Order of two Bloch levels at X in a simple cubic lattice with space group P4̄3m

A particle in the infinite continuum has H = −∇² + V, with

V = −0.3 C₁ + 0.6 C₂
C₁ = cos x + cos y + cos z
C₂ = sin x sin y sin z

Lengths are in units of a/2π and energies of (2πħ/a)²/2m, for a cube of side a. Reciprocal vectors G = (h, j, l) have integer entries, and |G|² = h² + j² + l².

At Bloch vector k = (1/2, 0, 0), sector A is even under (x, y, z) → (x, −z, −y) and (−x, −y, z). Sector B is even under (x, −z, −y), and odd under (−x, −y, z). Bound their lowest levels, E_A and E_B, and Δ = E_B − E_A.

Bounds are rounded outwards (lower ones down, upper ones up), and each term in a sum's upper bound is rounded up. Percentages, and bounds on Δ for this V, come from the printed numbers.

Term by term V ≥ −(0.3×3 + 0.6×1) = −1.5, and subdividing the cell proves V ≥ v = −0.901.

Sector A has symmetrized waves of kinetic energy 0.25, 1.25, 2.25, …, of which five are needed.

function | kinetic energy t | mean square
f₁ = cos(x/2) | 0.25 | 1/2
f₂ = cos(x/2) cos y + cos(x/2) cos z | 1.25 | 1/2
f₃ = cos(3x/2) | 2.25 | 1/2
f₄ = sin(x/2) sin y sin z | 2.25 | 1/8
f₅ = sin(3x/2) sin y sin z | 4.25 | 1/8

C₁f₁ = (1/2) f₁ + f₂ + (1/2) f₃
C₂f₁ = (1/2) f₄ + (1/2) f₅
Vf₁ = −0.15 f₁ − 0.3 f₂ − 0.15 f₃ + 0.3 f₄ + 0.3 f₅

So f₁ has energy θ = 0.25 − 0.15 = 0.1, and squared couplings (after normalization) w₂ = 0.3² = 0.09, w₃ = 0.15² = 0.0225, w₄ = 0.3²/4 = 0.0225 and w₅ = 0.3²/4 = 0.0225. Orthogonal to f₁, H ≥ t + v ≥ 1.25 − 0.901 = 0.349. By the Schur complement, any E below 0.349 with Σ w/(t + v − E) ≤ θ − E is a lower bound. At E = −0.13 the sum is 0.09/0.479 + 0.045/1.479 + 0.0225/3.479 ≤ 0.188 + 0.031 + 0.007 = 0.226, and θ − E = 0.23, so E_A ≥ −0.13. Temple's inequality, with variance Σw = 0.1575 and the second level at least 0.349, gives 0.1 − 0.1575/0.249 ≥ −0.54. V averages −0.15 in f₂, so f₁ + u f₂ has energy (0.1 − 0.6 u + 1.1 u²)/(1 + u²), and u = 0.28 gives E_A ≤ 0.02.

Sector B starts at t = 0.25, 1.25, 2.25, …, of which five are needed.

function | t | mean square
g₁ = sin(x/2) | 0.25 | 1/2
g₂ = sin(x/2) cos y + sin(x/2) cos z | 1.25 | 1/2
g₃ = sin(3x/2) | 2.25 | 1/2
g₄ = cos(x/2) sin y sin z | 2.25 | 1/8
g₅ = cos(3x/2) sin y sin z | 4.25 | 1/8

C₁g₁ = −(1/2) g₁ + g₂ + (1/2) g₃
C₂g₁ = (1/2) g₄ − (1/2) g₅
Vg₁ = 0.15 g₁ − 0.3 g₂ − 0.15 g₃ + 0.3 g₄ − 0.3 g₅

Here θ = 0.25 + 0.15 = 0.4, and w₂ = 0.3² = 0.09, w₃ = 0.15² = 0.0225, w₄ = 0.3²/4 = 0.0225 and w₅ = 0.3²/4 = 0.0225. E must stay below 1.25 − 0.901 = 0.349. At E = 0.05 the sum is 0.09/0.299 + 0.045/1.299 + 0.0225/3.299 ≤ 0.302 + 0.035 + 0.007 = 0.344, and θ − E = 0.35, so E_B ≥ 0.05. Temple fails, as 0.349 ≤ θ. V averages 0.15 in g₂, so g₁ + u g₂ has energy (0.4 − 0.6 u + 1.4 u²)/(1 + u²), and u = 0.28 gives E_B ≤ 0.32.

So far 0.03 ≤ Δ ≤ 0.45, which already puts A lower. Now let P project on a sector's n functions of least kinetic energy, listed above or not. Ritz's upper bound ignores the rest. Schur's lower bound keeps the couplings to them, but lowers V to −0.901 among them. Aronszajn's lowers W = V + 0.901 ≥ 0 to WP(PWP)⁻¹PW, and also bounds the second level, which Temple's inequality needs.

sector | n | Ritz (upper) | Schur | Aronszajn | Temple | (upper − best lower)/splitting | time
A | 1 | 0.10 | −0.13 | −0.09 | −0.22 | 65% | 5 ms
A | 5 | −0.0030 | −0.0124 | −0.0120 | −0.0315 | 3.1% | 5 ms
A | 11 | −0.01008 | −0.01039 | −0.01038 | −0.01187 | 0.10% | 5 ms
A | 26 | −0.0103443 | −0.0103464 | −0.0103464 | −0.0103657 | 0.00072% | 6 ms
B | 1 | 0.40 | 0.05 | 0.10 | −0.20 | 102% | 4 ms
B | 5 | 0.2898 | 0.2810 | 0.2813 | 0.2659 | 2.9% | 5 ms
B | 11 | 0.28334 | 0.28304 | 0.28305 | 0.28168 | 0.099% | 5 ms
B | 26 | 0.2830848 | 0.2830824 | 0.2830824 | 0.2830610 | 0.00082% | 6 ms

Hence 0.2934267 ≤ Δ ≤ 0.2934312, and A is lower. Among all the levels at this k (uncertified), E_A is band 1 and E_B is band 2.

First-order perturbation theory gives Δ = 0.3. Second order gives 0.1 − 0.09/1 − 0.045/2 − 0.0225/4 ≈ −0.01813 for A, which is provably too low, by about 2.7% of |Δ|. For B it gives 0.4 − 0.09/1 − 0.045/2 − 0.0225/4 ≈ 0.28188, which is provably too low, by about 0.41% of |Δ|.

With λV in place of V, second order predicts Δ ≈ 0.3 λ.

λ | predicted | certified Δ
−1 | −0.300 | [−0.294, −0.293]
0.25 | 0.0750 | [0.0748, 0.0749]
0.5 | 0.150 | [0.149, 0.150]
1 | 0.300 | [0.293, 0.294]
2 | 0.600 | [0.556, 0.557]
4 | 1.20 | [0.966, 0.967]